Three charges in a plane: a lower bound from the local energy, built term by term

Particles 1, 2 and 3 move in the xy plane with masses 1, 10 and 0.5 and charges −1, −1 and 2, and their centre of mass is at rest. The distances of 1 and 2 from 3 are a and b, and from each other u. Throughout, ∇² stands for Σ∇ᵢ²/mᵢ and ∇f·∇g for Σ∇ᵢf·∇ᵢg/mᵢ, summed over the moving particles. E is the ground-state energy. In units with ħ = 1, in which the Coulomb energy of unit charges at unit distance is 1,
  H = −∇²/2 + V, with V = −2/a − 2/b + 1/u.
A large variational calculation gives E ≈ −5.2583 (computed), and the continuum starts at −80/21. The task is to prove a lower bound without a basis set.

The configurations are |a − b| ≤ u ≤ a + b. The cosines of the triangle's angles at 1, 2 and 3 are c₁ = (a² + u² − b²)/(2au), c₂ = (b² + u² − a²)/(2bu) and c = (a² + b² − u²)/(2ab). The lowest state is unique and has no nodes, so it is a function of a, b and u. With Δ = ∇²,
  |∇a|² = 3, |∇b|² = 21/10, |∇u|² = 11/10, ∇a·∇b = 2c, ∇a·∇u = c₁, ∇b·∇u = c₂/10, Δa = 3/a, Δb = 21/(10b), Δu = 11/(10u).

The local energy of φ = exp(−S) is
  W = Hφ/φ = V + ΔS/2 − |∇S|²/2.
For any state ψ of this form, integration by parts gives ⟨ψ|H − W|ψ⟩ = ∫|∇ψ − ψ∇φ/φ|²/2 ≥ 0, so E ≥ inf W (Barta's inequality). Here S must be finite inside the region. It may have cusps, but no kink across a surface, which would add a delta function to W. W is concave in the coefficients of S, so optimizing them is a convex problem with one constraint for each configuration, and only a few constraints are active. Adding a multiple of f to S changes W at the rate Δf/2 − ∇S·∇f. It can raise the best bound by at most its coefficient times the sum of these rates, weighted by the active constraints' Lagrange multipliers. Limits are for ε → 0⁺. Where W diverges, the constraint is that its leading coefficient is not negative, and the rates are those of that coefficient. The rates use the printed coefficients. Multipliers and optimized values are only computed. The multipliers add up to 1, apart from those where W diverges, and negligible ones are left out. “Proved” means that W ≥ the bound, with its denominators cleared, was verified rigorously for all configurations by Bernstein subdivision. Proved bounds are rounded down, and the gaps and their percentages come from the bounds and E as printed.

Start with S = αa + βb + γu, for which
  W = (3α − 4)/(2a) + (21β − 40)/(20b) + (11γ + 20)/(20u) − 3α²/2 − 21β²/20 − 11γ²/20 − 2αβc − αγc₁ − βγc₂/10.
With γ = 0, β = 1.91 and α = 1.34, E ≥ −11.7 is proved, which leaves a gap of 6.4 to the computed E.
At the optimum, the active constraints are:
  (1) a = 1/ε + 0.5, b = 0.5, u = 1/ε (particle 1 far away, in line on the same side of 3): W → −1.5α² − 2αβ − αγ − 1.05β² + 0.1βγ − 0.55γ² + 2.1β − 4, multiplier 0.5
  (2) a = 0.5, b = 1/ε + 0.5, u = 1/ε (particle 2 far away, in line on the same side of 3): W → −1.5α² − 2αβ + αγ − 1.05β² − 0.1βγ − 0.55γ² + 3α − 4, multiplier 0.5
  (3) a = 0.5 + ε, b = ε, u = 0.5 (particle 2 at 3, in line on the same side of 3): εW → 1.05β − 2, multiplier 5.3
  (4) a = ε, b = 0.5 + ε, u = 0.5 (particle 1 at 3, in line on the same side of 3): εW → 3α/2 − 2, multiplier 4.2
Constraint (1) lies on a = 1/ε + ℓ, b = ℓ, u = 1/ε for some ℓ, where
  W → (21β − 40)/(20ℓ) − 3(α + 2β/3 + γ/3)²/2 − 23(β − γ)²/60.

Each new term comes from a scan of simple ones, with constants sized from the variational wave function. Every candidate in turn is added, with all the coefficients roughly optimized, and one is picked by how much of the gap it closes, with a penalty for a long Δf. The other candidates shown are sampled afterwards, favouring those that gain, but leaving out any that beat it or nearly tie. Pairs of the candidates shown are tried too, though some may be skipped. A pair is kept only if it looks clearly better than those tried that include the term picked and have no tiny coefficient. The search also tries dropping a term that it added earlier, or changing any constant in it. These tries are reported only when they are adopted.

Round 1. About 200 candidates are tried for a term δf, including these:
  f = (a − b)²/(5 + a + b)², Δf = 6(a − b)/(a(5 + a + b)²) − 21(a − b)/(5b(5 + a + b)²) + (51 − 40c)/(5(5 + a + b)²) − 6(a − b)²/(a(5 + a + b)³) − 21(a − b)²/(5b(5 + a + b)³) − 36(a − b)/(5(5 + a + b)³) + 3(51 + 40c)(a − b)²/(5(5 + a + b)⁴).
  f = (a − b)²/(0.5 + a + b).
  f = ab/(a + b), Δf = (21a⁴ + 19a³b + 10ab³ − 40abu² + 30b⁴)/(10ab(a + b)³).
  f = u²/(1 + a + b + u), Δf = 22/(5(1 + a + b + u)) − 3u²/(a(1 + a + b + u)²) − 21u²/(10b(1 + a + b + u)²) − u(55 + 40c₁ + 4c₂)/(10(1 + a + b + u)²) + 2u²(31 + 20c + 10c₁ + c₂)/(5(1 + a + b + u)³).
Two more from the sample are left out, because their weighted sums of rates are unreliable.
With all the coefficients optimized again:
  f | rates at (1), (2), (3), (4) | weighted sum | best δ | bound
  (a − b)²/(5 + a + b)² | 0, 0, −0.038, −0.054 | −0.43 | no gain (meaning under about 1% of what is left to gain)
  (a − b)²/(0.5 + a + b) | 5.9, 7.8, −1.3, −1.9 | −8.0 | no gain
  ab/(a + b) | −4.6, −4.8, 1.1, 1.5 | 7.4 | 0.17 | −10.4
  u²/(1 + a + b + u) | 2.2, 3.7, −0.066, −0.094 | 2.2 | no gain
Keep ab/(a + b), so that S = αa + βb + γu + δab/(a + b).
With δ = 0.17, γ = 0.08, β = 1.74 and α = 1.2, E ≥ −10.7 is proved, which leaves a gap of 5.4.
At the optimum, the active constraints are:
  (1) a = 1/ε² + 1/ε, b = 1/ε, u = 1/ε² (both far away, in line on the same side of 3): W → −1.5α² − 2αβ − αγ − 2αδ − 1.05β² + 0.1βγ − 2.1βδ − 0.55γ² + 0.1γδ − 1.05δ², multiplier 0.78
  (2) a = 1/ε, b = 1/ε² + 1/ε, u = 1/ε² (both far away, in line on the same side of 3): W → −1.5α² − 2αβ + αγ − 3αδ − 1.05β² − 0.1βγ − 2βδ − 0.55γ² + γδ − 1.5δ², multiplier 0.22
  (3) a = 1/ε + ε, b = ε, u = 1/ε (particle 2 at 3, particle 1 far away, in line on the same side of 3): εW → 1.05β + 1.05δ − 2, multiplier 4.6
  (4) a = 0.281ε, b = ε, u = 1.281ε (both at 3, in line on opposite sides of 3): the coefficient of 1/ε in W, multiplier 1.4

Round 2. About 200 candidates are tried for a term ηf, including these:
  f = ab/(a + b + u), Δf = (a⁴ − 2a³b + 21a³u + 40a²u² − 20ab³ − 40abu² + 10b⁴ + 30b³u + 40b²u² − 20u⁴)/(10abu(a + b + u)²).
  f = ln(0.2 + a + b − u), Δf = 3/(a(0.2 + a + b − u)) + 21/(10b(0.2 + a + b − u)) − 11/(10u(0.2 + a + b − u)) − (31 + 20c − 10c₁ − c₂)/(5(0.2 + a + b − u)²).
  f = 1/(2 + a + u), Δf = −3/(a(2 + a + u)²) − 11/(10u(2 + a + u)²) + (41 + 20c₁)/(5(2 + a + u)³).
  f = 1/(1 + a + b + u), Δf = −3/(a(1 + a + b + u)²) − 21/(10b(1 + a + b + u)²) − 11/(10u(1 + a + b + u)²) + 2(31 + 20c + 10c₁ + c₂)/(5(1 + a + b + u)³).
  f = au/(0.5 + a + u)², Δf = 11a/(10u(0.5 + a + u)²) + 3u/(a(0.5 + a + u)²) + 2c₁/(0.5 + a + u)² − a(33 + 20c₁)/(5(0.5 + a + u)³) − 2u(9 + 2c₁)/(0.5 + a + u)³ + 3au(41 + 20c₁)/(5(0.5 + a + u)⁴).
  f = u²/(a + b), Δf = 22/(5(a + b)) − 3u²/(a(a + b)²) − 21u²/(10b(a + b)²) − 2u(10c₁ + c₂)/(5(a + b)²) + u²(51 + 40c)/(5(a + b)³).
With all the coefficients optimized again:
  f | rates at (1), (2), (3), (4) | weighted sum | best η | bound
  ab/(a + b + u) | −3.2, −3.8, 0.53, 0.89 | 0.35 | 0.38 | −10.3
  ln(0.2 + a + b − u) | 0, 0, 5.3, 30 | 66 | 0.013 | −10.4
  1/(2 + a + u) | 0, 0, 0, −1.4 | −2.0 | −3.2 | −8.9
  1/(1 + a + b + u) | 0, 0, 0, −6.8 | −9.5 | −0.75 | −8.5
  au/(0.5 + a + u)² | 0, 0, 0, 0 | 0 | no gain
  u²/(a + b) | 12, 16, −1.1, −5.5 | 0.12 | no gain
Keep 1/(1 + a + b + u), so that S = αa + βb + γu + δab/(a + b) + η/(1 + a + b + u).
With η = −0.7, δ = 0.8, γ = 0.7, β = 1.3 and α = 0.62, E ≥ −8.7 is proved, which leaves a gap of 3.4.
At the optimum, the active constraints are:
  (1) a = 0.586, b = 0.122, u = 0.464 (in line on the same side of 3): multiplier 0.5
  (2) a = 0.112, b = 0.715, u = 0.603 (in line on the same side of 3): multiplier 0.29
  (3) a = 1/ε² + 1/ε, b = 1/ε, u = 1/ε² (both far away, in line on the same side of 3): W → −1.5α² − 2αβ − αγ − 2αδ − 1.05β² + 0.1βγ − 2.1βδ − 0.55γ² + 0.1γδ − 1.05δ², multiplier 0.14
  (4) a = 0.09, b = 0.11, u = 0.2 (in line on opposite sides of 3): multiplier 0.07

Round 3. About 200 candidates are tried for a term ζf, including these:
  f = bu/(1 + a + b + u).
  f = (a − b)²/(3 + u), Δf = 6(a − b)/(a(3 + u)) − 21(a − b)/(5b(3 + u)) + (51 − 40c)/(5(3 + u)) − 11(a − b)²/(10u(3 + u)²) + 2(a − b)(c₂ − 10c₁)/(5(3 + u)²) + 11(a − b)²/(5(3 + u)³).
  f = (a − b)²/(0.3 + u), Δf = 6(a − b)/(a(0.3 + u)) − 21(a − b)/(5b(0.3 + u)) + (51 − 40c)/(5(0.3 + u)) − 11(a − b)²/(10u(0.3 + u)²) + 2(a − b)(c₂ − 10c₁)/(5(0.3 + u)²) + 11(a − b)²/(5(0.3 + u)³).
  f = au/(a + u), Δf = (11a⁴ + 9a³u − 20ab²u − 10au³ + 30u⁴)/(10au(a + u)³).
  f = ln(3 + u²), Δf = 66/(5(3 + u²)²).
With all the coefficients optimized again:
  f | rates at (1), (2), (3), (4) | weighted sum | best ζ | bound
  bu/(1 + a + b + u) | 0.20, −1.2, −2.8, 0.86 | −0.58 | −0.69 | −8.3
  (a − b)²/(3 + u) | −1.8, −3.7, −1.2, 2.8 | −1.9 | −0.34 | −7.9
  (a − b)²/(0.3 + u) | −8.9, −16, −1.2, 18 | −8.0 | −0.25 | −6.8
  au/(a + u) | −1.43, 1.86, −1.99, 3.62 | −0.20 | no gain
  ln(3 + u²) | 0.20, 0.69, 0, 0.38 | 0.33 | 2.8 | −8.0
Keep (a − b)²/(0.3 + u), so that S = αa + βb + γu + δab/(a + b) + η/(1 + a + b + u) + ζ(a − b)²/(0.3 + u).
With ζ = −0.25, η = −0.4, δ = 0.02, γ = 0.4, β = 1.55 and α = 0.92, E ≥ −6.9 is proved, which leaves a gap of 1.6.
At the optimum, the active constraints are:
  (1) a = 0.392, b = 0.165, u = 0.349 (63° apart as seen from 3): multiplier 0.713
  (2) a = 1/ε² + 1/ε, b = 1/ε, u = 1/ε² (both far away, in line on the same side of 3): multiplier 0.21
  (3) a = 0.19, b = 0.29, u = 0.32 (81° apart as seen from 3): multiplier 0.04
  (4) a = 1.03/ε, b = 1.07/ε, u = 0.1/ε (both far away, 5° apart as seen from 3): multiplier 0.03
  (5) a = 0.01, b = 0.32, u = 0.31 (in line on the same side of 3): multiplier 0.007
  (6) a = ε, b = 0.2 + ε, u = 0.2 (particle 1 at 3, in line on the same side of 3): εW → 3α/2 + 3δ/2 − 6ζ/5 − 75η/98 − 2, multiplier 0.62

Round 4. The term ab/(a + b) now adds little, as the others alone can reach −6.83.
Drop it, so that S = αa + βb + γu + η/(1 + a + b + u) + ζ(a − b)²/(0.3 + u).
With ζ = −0.254, η = −0.43, γ = 0.4, β = 1.57 and α = 0.92, E ≥ −6.87 is proved, which leaves a gap of 1.6.
At the optimum, the active constraints are:
  (1) a = 0.39, b = 0.169, u = 0.349 (63° apart as seen from 3): multiplier 0.764
  (2) a = 2/ε, b = 1/ε, u = 1/ε (both far away, in line on the same side of 3): W → −1.5α² − 2αβ − αγ − αζ − 1.05β² + 0.1βγ + 0.1βζ − 0.55γ² − 1.1γζ − 0.55ζ², multiplier 0.18
  (3) a = 1.03/ε, b = 1.07/ε, u = 0.1/ε (both far away, 5° apart as seen from 3): multiplier 0.05
  (4) a = 0.01, b = 0.31, u = 0.3 (in line on the same side of 3): multiplier 0.006
  (5) a = ε, b = 0.22 + ε, u = 0.22 (particle 1 at 3, in line on the same side of 3): εW → 3α/2 − 33ζ/26 − 625η/864 − 2, multiplier 0.83

Round 5. About 200 candidates are tried for a term δf, including these:
  f = u²/(0.3 + u), Δf = 22/(5(0.3 + u)) − 11u/(2(0.3 + u)²) + 11u²/(5(0.3 + u)³).
  f = ln(1 + u²), Δf = 22/(5(1 + u²)²).
  f = u/(1 + a + b), Δf = 11/(10u(1 + a + b)) − (10c₁ + c₂)/(5(1 + a + b)²) − 3u/(a(1 + a + b)²) − 21u/(10b(1 + a + b)²) + u(51 + 40c)/(5(1 + a + b)³).
  f = u/(5 + a + b), Δf = 11/(10u(5 + a + b)) − (10c₁ + c₂)/(5(5 + a + b)²) − 3u/(a(5 + a + b)²) − 21u/(10b(5 + a + b)²) + u(51 + 40c)/(5(5 + a + b)³).
With all the coefficients optimized again:
  f | rates at (1), (2), (3), (4), (5) | weighted sum | best δ | bound
  u²/(0.3 + u) | 0.52, −0.92, −0.14, 2.2, 0 | 0.24 | 2.6 | −6.37
  ln(1 + u²) | 0.89, 0, 0, 2.1, 0 | 0.69 | 1.3 | −6.43
  u/(1 + a + b) | 0.30, 0, 0, −21, −0.22 | −0.079 | no gain
  u/(5 + a + b) | 0.013, 0, 0, −1.0, −0.012 | −0.0060 | no gain
Keep u²/(0.3 + u), so that S = αa + βb + γu + η/(1 + a + b + u) + ζ(a − b)²/(0.3 + u) + δu²/(0.3 + u).
With δ = 2.5, ζ = −0.28, η = −0.5, γ = −1.8, β = 1.48 and α = 0.87, E ≥ −6.42 is proved, which leaves a gap of 1.2.
At the optimum, the active constraints are:
  (1) a = 0.489, b = 0.143, u = 0.448 (65° apart as seen from 3): multiplier 0.48
  (2) a = 2/ε, b = 1/ε, u = 1/ε (both far away, in line on the same side of 3): multiplier 0.26
  (3) a = 0.124, b = 0.368, u = 0.38 (86° apart as seen from 3): multiplier 0.26
  (4) a = 1/ε, b = 1/ε + ε, u = ε (particles 1 and 2 together, both far away): εW → 0.55γ + 1, multiplier 0.3

Round 6. About 200 candidates are tried for a term κf, including these:
  f = u²/(0.5 + a + b)², Δf = 22/(5(0.5 + a + b)²) − 6u²/(a(0.5 + a + b)³) − 21u²/(5b(0.5 + a + b)³) − 4u(10c₁ + c₂)/(5(0.5 + a + b)³) + 3u²(51 + 40c)/(5(0.5 + a + b)⁴).
  f = a(b − u)/(1 + b + u).
  f = ln(1 + b² + u²), Δf = 2(32 + a² + 10b² + 20u²)/(5(1 + b² + u²)²).
  f = (a − b)²/(0.5 + a + b)³.
With all the coefficients optimized again:
  f | rates at (1), (2), (3), (4) | weighted sum | best κ | bound
  u²/(0.5 + a + b)² | 1.7, 0, 1.1, 0 | 1.1 | 0.051 | −6.34
  a(b − u)/(1 + b + u) | 1.1, −3.6, −0.23, −1.1 | −0.80 | −0.088 | −6.32
  ln(1 + b² + u²) | 3.0, 0, 2.1, 0 | 2.0 | 0.18 | −6.11
  (a − b)²/(0.5 + a + b)³ | 1.6, 0, 2.6, 0 | 1.4 | no gain
Keep ln(1 + b² + u²), so that S = αa + βb + γu + η/(1 + a + b + u) + ζ(a − b)²/(0.3 + u) + δu²/(0.3 + u) + κ ln(1 + b² + u²).
With κ = 0.2, δ = 2.5, ζ = −0.3, η = −0.5, γ = −1.8, β = 1.42 and α = 0.85, E ≥ −6.15 is proved, which leaves a gap of 0.89.

In all, S = 0.85a + 1.42b − 1.8u − 0.5/(1 + a + b + u) − 0.3(a − b)²/(0.3 + u) + 2.5u²/(0.3 + u) + 0.2 ln(1 + b² + u²)
gives E ≥ −6.15. The gap is 14% of the first one, and 62% of the binding energy. Optimized, all the terms give −6.11, and leaving out one that was added earlier would give:
  without 1/(1 + a + b + u): −11.6
  without (a − b)²/(0.3 + u): −11.6
  without u²/(0.3 + u): −6.52